Is there a gap in a four-state chain with the moves 01 ↔ 10, 21 ↔ 30 and 23 ↔ 32?

Each site of an infinite chain has the states |0⟩, |1⟩, |2⟩, |3⟩, and H = Σhᵢ, where hᵢ acts on 2 consecutive sites as P₁ + P₂ + P₃ + P₄, with orthogonal projectors on
P₁: 2|01⟩ − 3|10⟩
P₂: 2|21⟩ − |30⟩
P₃: |23⟩ − 2|32⟩
P₄: the span of |20⟩, |33⟩
Bound Δ, the infimum of the positive spectrum over all finite defects and domain walls between zero-energy states.

All bounds are rounded outwards (lower ones down, upper ones up). The percentage width comes from the printed bounds, as does the percentage after “at least”, which is rounded down.

The moves conserve the counts N(1) − N(2) and N(1) + N(3). Up to period 3, the repeating patterns on which no term acts are 0, 1, 2, 13 and 113.

Upper bounds. H maps a finite defect in such patterns only to other shapes and positions of it, and any positive level among these is at least Δ (z is the Bloch phase per step, tried at ±1). A search of hundreds of defects for low levels gave these examples:
- …000 1 000… only hops, in steps of 1. On it 13H = 13 − 6z − 6z⁻¹. At z = 1 this is 1/13.
- …000 201 222…, …000 210 222… and …000 300 222… form a closed class, which stays in place. On it 65H = [[85,−30,0], [−30,97,−26], [0,−26,13]]. Here the lowest level is (65 − 2√910)/65 ≤ 0.07181.
- …000 2011 222…, …000 2101 222…, …000 3001 222…, …000 2110 222…, …000 3010 222… and …000 3100 222… form a closed class, which stays in place. On it 65H = [[85,−30,0,0,0,0], [−30,117,−26,−30,0,0], [0,−26,33,0,−30,0], [0,−30,0,97,−26,0], [0,0,−30,−26,78,−30], [0,0,0,0,−30,45]]. Here the lowest level is at most 0.04535.
- …000 20 111… reaches more than 1000 shapes. Keeping 3, 10, 40, 200, 1000 of them, always adding the narrowest neighbour (widths up to 3, 5, 10, 21, 46), and minimizing ⟨H²⟩/⟨H⟩, which ignores zero modes, gives Δ ≤ 0.921, 0.235, 0.0405, 0.03053, 0.03053.

On 3 sites, h₁+h₂ splits the strings on which it acts into connected classes:
001 010 100 (and 1 more with this spectrum): [[4,−6,0], [−6,13,−6], [0,−6,9]]/13, eigenvalues 0, 7/13, 19/13
012 102 (and 7 more with this spectrum): [[4,−6], [−6,9]]/13, eigenvalues 0, 1
020 (and 8 more with this spectrum): 1
201 210 300: [[85,−30,0], [−30,97,−26], [0,−26,13]]/65, characteristic polynomial (x − 1)(65x² − 130x + 9), eigenvalues (65 − 2√910)/65, 1, (65 + 2√910)/65
211 301 310: [[52,−26,0], [−26,33,−30], [0,−30,45]]/65, characteristic polynomial x(65x² − 130x + 61), eigenvalues 0, (65 − 2√65)/65, (65 + 2√65)/65
221 230 320 (and 1 more with this spectrum): [[4,−2,0], [−2,2,−2], [0,−2,9]]/5, characteristic polynomial (x − 1)(25x² − 50x + 4), eigenvalues (5 − √21)/5, 1, (5 + √21)/5
223 232 322: [[1,−2,0], [−2,5,−2], [0,−2,4]]/5, eigenvalues 0, 3/5, 7/5
233 323 332: [[6,−2,0], [−2,5,−2], [0,−2,9]]/5, eigenvalues 3/5, 7/5, 2
333: 2

Lower bounds. Let εₘ be the least nonzero level of m consecutive terms with open ends. Terms more than 1 apart commute, so their products are ≥ 0, and ‖h‖ ≤ 1. Squaring the block and adding its translates, as Knabe did, then gives Δ ≥ (mεₘ − 1)/(m − 1), which no length below makes positive. More flexibly, a semidefinite program makes Σᵢⱼhᵢhⱼ/(m − |i − j|) − γΣhᵢ/m + Y⊗1 − 1⊗Y ≥ 0 on the block, where Y acts on the excited states of m − 1 terms, within each class of strings that they connect. Over all translates Y cancels and only distant products are missing, so H² ≥ γH and Δ ≥ γ.
m | largest matrix | εₘ ≥ | in the class of | unknowns in Y | γ | seconds
2 | 3 | 0.0718 | 201 | 5 | fails (≈ −0.38) | 0.05
3 | 6 | 0.0453 | 2011 | 54 | 0.00776 | 0.4
4 | 10 | 0.0370 | 20111 | 387 | 0.0287 | 1
5 | 20 | 0.0336 | 201111 | 2444 | 0.03025 | 13

What mattered at m = 4. Each version of that inequality is limited by a worst block state (uncertified), whose products at distance 0, 1, … add up to about the best γ, in units of its energy. With Y = 0 it has 39, 51, 8, 2% of its energy on successive terms, whereas Y forces equal shares.
version | % of its energy in the leading parts of h | products by distance | γ
Y = 0 | P₁: 61, P₂: 22, P₄: 17 | 1.000, −1.315, 0.055, 0.003 | none
no products beyond distance 1 | P₁: 59, P₂: 26, P₄: 12, P₃: 3 | 1.000, −1.063 | none
full | P₁: 64, P₂: 21, P₄: 15, the rest: <1 | 1.0000, −1.0103, 0.0370, 0.0020 | 0.0287

So 0.03025 ≤ Δ ≤ 0.03053, a width of 0.92% of the upper bound. The level ε₅ exceeds Δ by at least 10%.